Laser alignment of S-methyl thioacetate at 50 GW/cm²

Treat S-methyl thioacetate (SMILES CSC(C)=O), with the dihedral O–C–S–C near 0°, as a rigid rotor with polarizabilities 11.82, 9.57 and 7.08 Å³ along its principal axes of inertia a, b and c (B3LYP/def2-SVPD), in a linearly polarized, nonresonant laser. With no angular momentum about the polarization, a state is a function of the polarization's direction n = (x, y, z) in that frame. In GHz, with L = −i n×∇ on the unit sphere, rounded rotational constants, a coupling of 0.3163 per Å³·GW/cm² and an isotropic shift dropped,

H = 7.24 L_x² + 3.06 L_y² + 2.21 L_z² − 75x² − 39.4y².

Ignoring nuclear spin, bound the ground level E, the distance δ to the lowest level that is odd under n → −n, and the alignment ⟨x²⟩. All claims are about this model, not about experiment.

Bounds, including derived ones, are rounded outwards (lower ones down, upper ones up). Percentages come from the printed numbers.

Write X = x², Y = y² and Z = z², so that X + Y + Z = 1. Since ‖(iL_x − w·yz)ψ‖² ≥ 0, L_x² ≥ w(Z − Y) − w²YZ for any real w, and cyclically for the other axes. The choices w = (−0.83, 4.27, −3.53) give

7.24 L_x² ≥ −6.0092(Z − Y) − 4.987636YZ,
3.06 L_y² ≥ 13.0662(X − Z) − 55.792674ZX,
2.21 L_z² ≥ −7.8013(Y − X) − 27.538589XY,

so H ≥ U ≈ −54.133X − 41.192Y − 19.075Z − 4.988YZ − 55.793ZX − 27.539XY. A quadratic on a triangle is lowest at a corner, or at a stationary point of an edge or of the inside. The corners give −54.133, −41.192 and −19.075, and the stationary points −56.059 at (0.814, 0, 0.186) and −56.067 at (0.735, 0.265, 0). Hence E ≥ −56.07, where the potential alone gives −75.

The table shows what each square is worth, with the other w's optimized again. If the w's add to zero, U is the local energy of the exponential of a quadratic form, as in Barta's method. Slack is the distance to the best upper bound below, −53.894527240, relative to the zero-point energy 21.1.

choice | bound | slack
all three free | −56.07 | 10%
sum zero: (−0.78, 4.3, −3.52) | −56.08 | 10%
without 7.24 L_x² | −56.32 | 11%
without 3.06 L_y² | −64.3 | 49%
without 2.21 L_z² | −60.13 | 30%

Here the third free parameter gains almost nothing over Barta's form.

From above, |x|³ has ⟨x²⟩ = 7/9 and energy 5.27·9/5 − 75·7/9 − 39.4/9, so E ≤ −53.22, too high by 3.2% of the zero-point energy. To converge, keep the spherical harmonics of one parity up to degree J (Ritz's upper bound), and among the rest replace the potential by −75. That lowers H and leaves only degree J + 2 coupled, while higher degrees lie above 2.21(J + 4)(J + 5) − 75.

J (even, odd) | E | odd level | δ | time
0, 1 | [−69, −38] | [−61, −47] | [−23, 22] | 8 ms
2, 3 | [−55.3, −52.3] | [−53.90, −53.38] | [−1.6, 2.0] | 10 ms
4, 5 | [−53.910, −53.846] | [−53.7271, −53.7202] | [0.118, 0.190] | 10 ms
6, 7 | [−53.89461, −53.89407] | [−53.725783, −53.725745] | [0.16828, 0.16887] | 20 ms
8, 9 | [−53.8945275, −53.8945255] | [−53.725777685, −53.725777594] | [0.168747, 0.168750] | 20 ms
10, 11 | [−53.894527247, −53.894527240] | [−53.725777678, −53.725777675] | [0.168749, 0.168750] | 40 ms

This passes the three squares at J = 2. Without the laser δ would be 5.27, so it is now 0.032 of that. E is concave in the coefficient 75 of −x², with slope −⟨x²⟩. It is at least −53.2813 at 74.2 and −54.5096 at 75.8, and at most −53.8945 midway. So (−53.2813 + 53.8945)/0.8 ≤ ⟨x²⟩ ≤ (−53.8945 + 54.5096)/0.8, and the a axis of S-methyl thioacetate has 0.7665 ≤ ⟨x²⟩ ≤ 0.7689. The last Ritz state has means (0.768, 0.127, 0.105) for (X, Y, Z), uncertified.

Gaps and ratios use the printed bounds unless stated. Intermediate decimals and uncertified values are each rounded from full precision.